Testing whether energies add for a quadratic-plus-quartic potential in three dimensions

A particle in three dimensions has H = −∇² + V with V = 4r⁴ + r² (ħ²/2m = 1). E₀ is its lowest energy with angular momentum ℓ = 3. Writing ψ = r³Yf(r), with Y a spherical harmonic, makes f a radial function in 9 dimensions, with ∇²f = f″ + 8f′/r and weight r⁸. Let e₁ and e₂ be the corresponding energies with V replaced by V₁ = 4r⁴ and by V₂ = r². Prove or refute the claim E₀ ≥ e₁ + e₂.

Bounds are rounded outwards (lower ones down, upper ones up). Percentages and bounds on e₁ + e₂ come from the rounded numbers as printed.

Adding the two Hamiltonians counts the kinetic energy twice, so the claim is not automatic. For real W(r), integrating ‖f′ + Wf‖² by parts gives H = A†A + U, with A = d/dr + W and U = V + div W − W², where div W = W′ + 8W/r (it is enough to treat f that vanish near r = 0). As A†A ≥ 0, H ≥ inf U, and a number lies under U if the difference can be written with no negative term.

For V₁. With W = ar, U = 4r⁴ − a²r² + 9a, and inf U is largest near a = 3.30. For W = 3r,
  div W = 27 and W² = 9r²
  U = 4r⁴ − 9r² + 27
  U − 175/8 = 4r⁴ − 9r² + 41/8 = 4(r² − 9/8)² + 1/16 ≥ 0
so e₁ ≥ 175/8 > 21.87.

For V₂. With W = ar, U = (1 − a²)r² + 9a, and inf U is largest near a = 1.00. For W = r,
  div W = 9 and W² = r²
  U = 9
so e₂ ≥ 9.

For V. The state f = e^(−ar²/2) has ⟨rⁿ⁺²⟩/⟨rⁿ⟩ = (n + 9)/(2a), and kinetic energy 9a/2. So ⟨H⟩ = 9a/2 + 99/a² + 9/(2a), which has a minimum near a = 3.62, and a = 4 gives E₀ ≤ 18 + 99/16 + 9/8 = 405/16 < 25.32.

So E₀ ≤ 25.32 < 30.87 ≤ e₁ + e₂, and the claim is false. Numerically (uncertified) e₁ ≈ 23.689, e₂ ≈ 9.000 and E₀ ≈ 24.963, so the sum is off by 31% of the height above the bottom of the well.